Weighted clusters for the SU(4) Heisenberg model on a 2/7-depleted body-centred cubic lattice, J = (0.5, 1, 0.6, 0.3)

SU(4) spins, each with four colours, sit on an infinite body-centred cubic lattice with 2/7 of its sites removed. Its 3D cell has five sites (A1, A2, B, C1, C2), and B(−1,0,0) is B shifted by (−1,0,0) cells. Each cell's 15 bonds form four symmetry classes:
class 1, J₁ = 0.5: A1–B, A1–B(−1,0,0), A1–B(0,1,0), A2–B, A2–B(0,1,0), A2–B(1,1,0) (making sheets)
class 2, J₂ = 1: A1–C2, A1–C2(−1,0,0), A1–C2(−1,−1,0), A2–C1, A2–C1(1,0,0), A2–C1(1,1,0) (making sheets)
class 3, J₃ = 0.6: A1–C1, A2–C2 (making dimers)
class 4, J₄ = 0.3: C1–C2(0,0,1) (making dimers)
H = Σ J Pᵢⱼ counts each bond once. Pᵢⱼ swaps two sites' colours. Bound the ground-state energy per site, e.

Bounds are rounded outwards (lower ones down, upper ones up). Unless stated otherwise, gaps and percentages come from the printed numbers.

Let p₁, p₂, p₃, p₄ be the means of ⟨P⟩ over each class. Then e = 0.6 p₁ + 1.2 p₂ + 0.24 p₃ + 0.06 p₄. The contents of Young diagrams with at most four rows show 3p₂ + p₃ ≥ −3 on a four-arm star (A1, C1, C2, C2(−1,0,0), C2(−1,−1,0)), 3p₂ + p₃ + p₄ ≥ −3 on a five-arm star (C1, A1, A2, A2(−1,0,0), C2(0,0,1), A2(−1,−1,0)), 3p₁ + 3p₂ ≥ −3 on a six-arm star (A1, B, C2, B(−1,0,0), B(0,1,0), C2(−1,0,0), C2(−1,−1,0)) and 3p₁ + 3p₂ + p₃ ≥ −3 on a seven-arm star (A1, B, C1, C2, B(−1,0,0), B(0,1,0), C2(−1,0,0), C2(−1,−1,0)). Multiplying by 0.14, 0.06, 0.16 and 0.04 and summing gives e ≥ −1.2000.

Any state bounds e from above. These repeat a unit along the given cell vectors, perhaps with commuting or disjoint gates on top, so that interval arithmetic can evaluate them on the infinite lattice.
optimized unit | repeated by | e ≤
five unentangled spins | (1,0,0) (0,1,0) (0,0,1) | 10⁻⁶
one 8-site and one 7-site cluster | (1,2,0) (1,0,1) (1,−1,0) | −0.4826
one 8-site and one 7-site cluster joined by six 2-site gates | (1,2,0) (1,0,1) (1,−1,0) | −0.4859

For Anderson's cluster bound, spread one cell's total couplings, 3 for p₁, 6 for p₂, 1.2 for p₃ and 0.3 for p₄, over the matching terms in a cluster, to make an operator W. Averaged over its symmetry copies, ⟨W⟩ = 5e in the ground state, so e ≥ λ/5 for its lowest eigenvalue λ. The weights can be tuned, and other terms added with weights that cancel over equivalent places, since neither changes that average. These are four of 17 clusters tried with tuned weights, each the best trade-off of bound and simplicity in its size range, except II, picked as a weaker contrast:
I, C1 with its five neighbours and one further site: C1, A1, A2, A2(−1,0,0), A2(−1,−1,0), C2(0,0,1), B(−1,0,0)
II, a square with four of its 14 neighbours: A1, C1, A2, C2, B, B(0,1,0), C1(0,0,−1), C2(0,0,1)
III, a class-2 bond with seven of its ten neighbours: A1, C2, A2, C1, C1(0,0,−1), B, B(0,1,0), C2(−1,0,0), C2(−1,−1,0)
IV, a class-2 bond with eight of its ten neighbours: A1, C2, A2, C1, C1(0,0,−1), B(−1,0,0), B, B(0,1,0), C2(−1,0,0), C2(−1,−1,0)

The table has certified lower bounds on e, with the number of free weights in brackets. The gap is from a row's best bound to the best trial state's energy, relative to 1.0109, that state's depth below the infinite-temperature energy 0.525.
cluster | sites | bonds by class | equal weights | tuned weights | added pair terms | added three-site terms | gap | seconds
I | 7 | 3+3+1+1 | −1.3727 | −1.3664 (2) | −1.3082 (5) | −1.2854 (11) | 79% | 0.4
II | 8 | 4+2+2+2 | −1.5202 | none free | none free | none free | 102% | 0.1
III | 9 | 4+4+2+1 | −1.3962 | −1.1404 (4) | −1.1366 (8) | not run | 64% | 1
IV | 10 | 5+4+2+1 | −1.3304 | −1.1067 (5) | −1.1010 (13) | not run | 61% | 6
On IV, tuned weights close 26% of the gap from −1.3304 and added pair terms 0.67%. The 7 sites of I beat the 8 of II by 0.2348.

Number the sites of IV from 1 to 10. Each row's terms share its weight evenly.
for | terms | equal weight | mean in a ground state of that W | tuned weight
p₁ | 1–6 | 0.6 | 0.011 | 0.98
p₁ | 1–7, 1–8 | 1.2 | 0.141 | 1.94
p₁ | 3–7, 3–8 | 1.2 | −0.951 | 0.08
p₂ | 1–2 | 1.5 | −0.861 | 2.21
p₂ | 1–9, 1–10 | 3 | −0.987 | 3.59
p₂ | 3–4 | 1.5 | −0.983 | 0.2
p₃ | 1–4 | 0.6 | 0.210 | 0.96
p₃ | 2–3 | 0.6 | −0.054 | 0.24
p₄ | 2–5 | 0.3 | −0.181 | 0.3
Equal weights let p₁ be −0.951 on 3–7 but 0.141 on the equivalent 1–7. Tuning gives these two terms the weights 0.040 and 0.97, and both means become −0.044 in a mixture of the tuned W's lowest states. For the Young diagrams [6,2,1,1], [4,2,2,2], [5,2,2,1], [5,3,1,1], [4,3,2,1], W's lowest levels are −5.5334, −5.5334, −5.5327, −5.5252, −5.5097, and no other sector goes below the least of them. With these rounded weights, interval Cholesky factorization proves W ≥ −5.5335, so e ≥ −1.1067.

That optimum still tells apart operators that the lattice makes equivalent. Added terms equalize the sets (a) and (b) in turn, each the best of up to four tried, using five of the eight further free weights.
set | added terms | mean just before its turn | weight
(a) | P on 2–9, 2–10 | −0.893 | 0.23
(a) | P on 9–10 | −1.000 | −0.23
(b) | P on 2–7, 2–8 | 0.271 | −0.11
(b) | P on 4–6 | 0.480 | 0.02
(b) | P on 4–7, 4–8 | 0.335 | 0.03
(b) | P on 6–9, 6–10 | 0.317 | 0.06
(b) | P on 7–10, 8–9 | 0.299 | 0
The nine earlier weights are now 0.99, 2, 0.01, 2.53, 3.42, 0.05, 0.92, 0.28, 0.3. With this rounding, W ≥ −5.5067, so e ≥ −1.1014, a gain of 0.0053. With unrounded weights, the two steps bring 83% and 17% of the gain. The table's −1.1010 comes from a separate certificate, with all 13 free weights tuned to seven decimals.

The best lower bound is the table's entry for IV with added pair terms, whose certificate isn't printed. So −1.1010 ≤ e ≤ −0.4859, which is 0.4859 to 1.1010 below the unentangled state's 0.
uncertified mean | optimum of cluster IV | best trial state | difference × coefficient in e
p₁ | −0.0451 | −0.0878 | −0.0256
p₂ | −0.8933 | −0.4240 | 0.5632
p₃ | 0.0004 | 0.2501 | 0.0599
p₄ | −0.0340 | 0.2571 | 0.0175
The last column adds up to 0.6150, which differs from cluster IV's gap of 0.6151 owing to rounding.

Retuning cluster I, without added terms, at other values of J₃ gives these bounds, beside its uncertified means:
J₃ | e ≥ | p₁ | p₂ | p₃ | p₄
0 | −1.4060 | −0.67 | −0.84 | 0.43 | −0.02
0.2 | −1.3783 | −0.63 | −0.86 | 0.26 | 0.06
0.4 | −1.3645 | −0.57 | −0.86 | 0.05 | 0.15
0.8 | −1.3769 | −0.54 | −0.84 | −0.18 | 0.14
1 | −1.3948 | −0.53 | −0.82 | −0.27 | 0.14
1.4 | −1.4786 | −0.54 | −0.53 | −0.93 | 0.10